Weighted clusters for the spin-1/2 Heisenberg model on a bond-depleted honeycomb lattice, J = (0.8, 1, 1, 1)

Spins 1/2 sit on an infinite honeycomb lattice with 1/5 of its bonds removed. Its 2D cell has ten sites (A1 to A4, B1 to B4, C1, C2), and B4(0,−1) is B4 shifted by (0,−1) cells. Each cell's twelve bonds form four symmetry classes:
class 1, J₁ = 0.8: B1–B4, B2–B3 (making dimers)
class 2, J₂ = 1: A1–B1, A2–B2, A3–B4(0,−1), A4–B3(1,−1) (making dimers)
class 3, J₃ = 1: A1–C2, A2–C1, A3–C1, A4–C2 (making three-site paths)
class 4, J₄ = 1: A1–A2, A3–A4 (making dimers)
H = Σ J Sᵢ·Sⱼ counts each bond once, with ħ = 1. Bound the ground-state energy per site, e.

Bounds are rounded outwards (lower ones down, upper ones up). Unless stated otherwise, gaps and percentages come from the printed numbers.

Let c₁, c₂, c₃, c₄ be the means of ⟨S·S⟩ over each class. Then e = 0.16 c₁ + 0.4 c₂ + 0.4 c₃ + 0.2 c₄. Adding angular momenta shows c₂ + c₃ ≥ −1 on a two-arm star (A1, B1, C2), c₁ + c₂ ≥ −1 on a two-arm star (B1, A1, B4), 2c₃ ≥ −1 on a two-arm star (C1, A2, A3) and c₂ + c₃ + c₄ ≥ −5/4 on a three-arm star (A1, A2, B1, C2). Multiplying by 0.04, 0.16, 0.08 and 0.2 and summing gives e ≥ −0.5300.

Any state bounds e from above. These repeat a unit along the given cell vectors, perhaps with commuting or disjoint gates on top, so that interval arithmetic can evaluate them on the infinite lattice.
optimized unit | repeated by | e ≤
ten unentangled spins | (1,0) (0,1) | −0.29 + 10⁻⁶
ten spins with 12 commuting gates exp(−iθSᶻSᶻ), one a bond, in local axes | (1,0) (0,1) | −0.4291
one 10-site cluster | (1,0) (0,1) | −0.4298
two 10-site clusters joined by four 4-site gates | (1,0) (1,−2) | −0.4537

For Anderson's cluster bound, spread one cell's total couplings, 1.6 for c₁, 4 for c₂, 4 for c₃ and 2 for c₄, over the matching terms in a cluster, to make an operator W. Averaged over its symmetry copies, ⟨W⟩ = 10e in the ground state, so e ≥ λ/10 for its lowest eigenvalue λ. The weights can be tuned, and other terms added with weights that cancel over equivalent places, since neither changes that average. These are five of 46 clusters tried with tuned weights, each the best trade-off of bound and simplicity in its size range, except V, picked as a weaker contrast:
I, B1 with its two neighbours and four further sites: B1, A1, B4, A2, C2, A3(0,1), A4
II, A1 with its three neighbours and five further sites: A1, B1, A2, C2, B4, B2, A4, C1, A3(0,1)
III, B1 with its two neighbours and eight further sites: B1, A1, B4, A2, C2, A3(0,1), B2, A4(0,1), A4, C1, C1(0,1)
IV, A1 with its three neighbours and nine further sites: A1, B1, A2, C2, B4, B2, A4, C1, A3, B3, A3(0,1), B3(1,−1), A4(0,1)
V, C1 with its two neighbours and ten further sites: C1, A2, A3, B2, B4(0,−1), A1, A4, B1, B3(1,−1), B3, B1(0,−1), B4, B2(1,−1)

The table has certified lower bounds on e, with the number of free weights in brackets. The gap is from a row's best bound to the best trial state's energy, relative to that energy's magnitude, 0.4537.
cluster | sites | bonds by class | equal weights | tuned weights | added pair terms | added four-site terms | gap | seconds
I | 7 | 1+2+2+1 | −0.5433 | −0.4919 (2) | −0.4918 (3) | none free | 8.4% | <0.1
II | 9 | 1+3+3+1 | −0.5090 | −0.4831 (4) | −0.4804 (10) | −0.4803 (29) | 5.9% | 0.3
III | 11 | 1+3+4+2 | −0.4967 | −0.4773 (6) | −0.4733 (20) | not run | 4.3% | 0.4
IV | 13 | 2+4+4+3 | −0.5030 | −0.4735 (9) | −0.4707 (35) | not run | 3.7% | 4
V | 13 | 4+4+2+2 | −0.4976 | −0.4826 (2) | −0.4744 (15) | not run | 4.6% | 2
On IV, tuned weights close 60% of the gap from −0.5030 and added pair terms 5.7%. The 11 sites of III beat the 13 of V by 0.0011.

Number the sites of IV from 1 to 13. Each row's terms share its weight evenly.
for | terms | equal weight | mean in a ground state of that W | tuned weight
c₁ | 2–5 | 0.8 | −0.490 | 1.25
c₁ | 6–10 | 0.8 | −0.566 | 0.35
c₂ | 1–2 | 1 | −0.365 | 2.08
c₂ | 3–6 | 1 | −0.389 | 1.02
c₂ | 5–11 | 1 | −0.416 | 0.48
c₂ | 7–12 | 1 | −0.572 | 0.42
c₃ | 1–4 | 1 | −0.490 | 1.83
c₃ | 3–8 | 1 | −0.373 | 0.93
c₃ | 4–7 | 1 | −0.334 | 0.94
c₃ | 8–9 | 1 | −0.564 | 0.3
c₄ | 1–3 | 2/3 | −0.234 | 1.69
c₄ | 7–9 | 2/3 | −0.223 | 0.31
c₄ | 11–13 | 2/3 | −0.565 | 0
Equal weights let c₃ be −0.564 on 8–9 but −0.334 on the equivalent 4–7. Tuning gives these two terms the weights 0.30 and 0.94, and both means become −0.427 in a mixture of the tuned W's lowest states. For total Sᶻ = 1/2, 3/2, 5/2, 7/2, 9/2, W's lowest levels are −4.7348, −4.7348, −4.3937, −3.8679, −2.5929, and no other sector goes below the least of them. With these rounded weights, interval Cholesky factorization proves W ≥ −4.7349, so e ≥ −0.4735.

That optimum still tells apart operators that the lattice makes equivalent. Added terms equalize the sets (a), (b) and (c) in turn, each the best of up to four tried, using six of the 26 further free weights.
set | added terms | mean just before its turn | weight
(a) | S·S on 1–6 | 0.155 | 0.008
(a) | S·S on 2–3 | 0.160 | −0.06
(a) | S·S on 5–13 | 0.143 | −0.256
(a) | S·S on 9–12 | 0.220 | 0.308
(b) | S·S on 5–7 | 0.139 | −0.177
(b) | S·S on 9–10 | 0.195 | 0.177
(c) | S·S on 1–10 | −0.142 | 0.174
(c) | S·S on 2–13 | −0.164 | −0.136
(c) | S·S on 3–5 | −0.153 | −0.038
The 13 earlier weights are now 1.324, 0.276, 1.951, 0.816, 0.554, 0.679, 1.817, 0.762, 1.2, 0.221, 1.497, 0.553, −0.05. With this rounding, W ≥ −4.7107, so e ≥ −0.4711, a gain of 0.0024. With unrounded weights, the three steps bring 68%, 25% and 7% of the gain. The table's −0.4707 comes from a separate certificate, with all 35 free weights tuned to seven decimals.

The best lower bound is the table's entry for IV with added pair terms, whose certificate isn't printed. So −0.4707 ≤ e ≤ −0.4537, which is 0.1637 to 0.1807 below the unentangled state's −0.29. Quantum Monte Carlo on 960 sites at temperature 1/40 gives an uncertified −0.4580 ± 0.0001, 75% of the way from the lower bound to the upper.
uncertified mean | optimum of cluster IV | best trial state | difference × coefficient in e
c₁ | −0.4923 | −0.4532 | 0.0063
c₂ | −0.4024 | −0.3855 | 0.0068
c₃ | −0.4251 | −0.4181 | 0.0028
c₄ | −0.3042 | −0.2992 | 0.0010
The last column adds up to 0.0169, which differs from cluster IV's gap of 0.0170 owing to rounding.

Retuning cluster IV, without added terms, at other values of J₁ gives these bounds, beside its uncertified means:
J₁ | e ≥ | c₁ | c₂ | c₃ | c₄
0.2 | −0.4263 | −0.28 | −0.51 | −0.39 | −0.26
0.4 | −0.4393 | −0.36 | −0.49 | −0.41 | −0.26
0.6 | −0.4552 | −0.43 | −0.45 | −0.42 | −0.28
1 | −0.4940 | −0.53 | −0.37 | −0.43 | −0.32
1.2 | −0.5162 | −0.57 | −0.34 | −0.44 | −0.34
1.6 | −0.5645 | −0.63 | −0.27 | −0.45 | −0.38
Used as a trial state at another J₁, the original ground state has energy e + (0.2 c₁)(J₁ − 0.8), which can't be below that row's bound. Since e ≤ −0.4537, J₁ = 1.6 gives c₁ ≥ (−0.5645 + 0.4537)/0.16 ≥ −0.693 and J₁ = 0.2 gives c₁ ≤ (−0.4263 + 0.4537)/(−0.12) ≤ −0.228.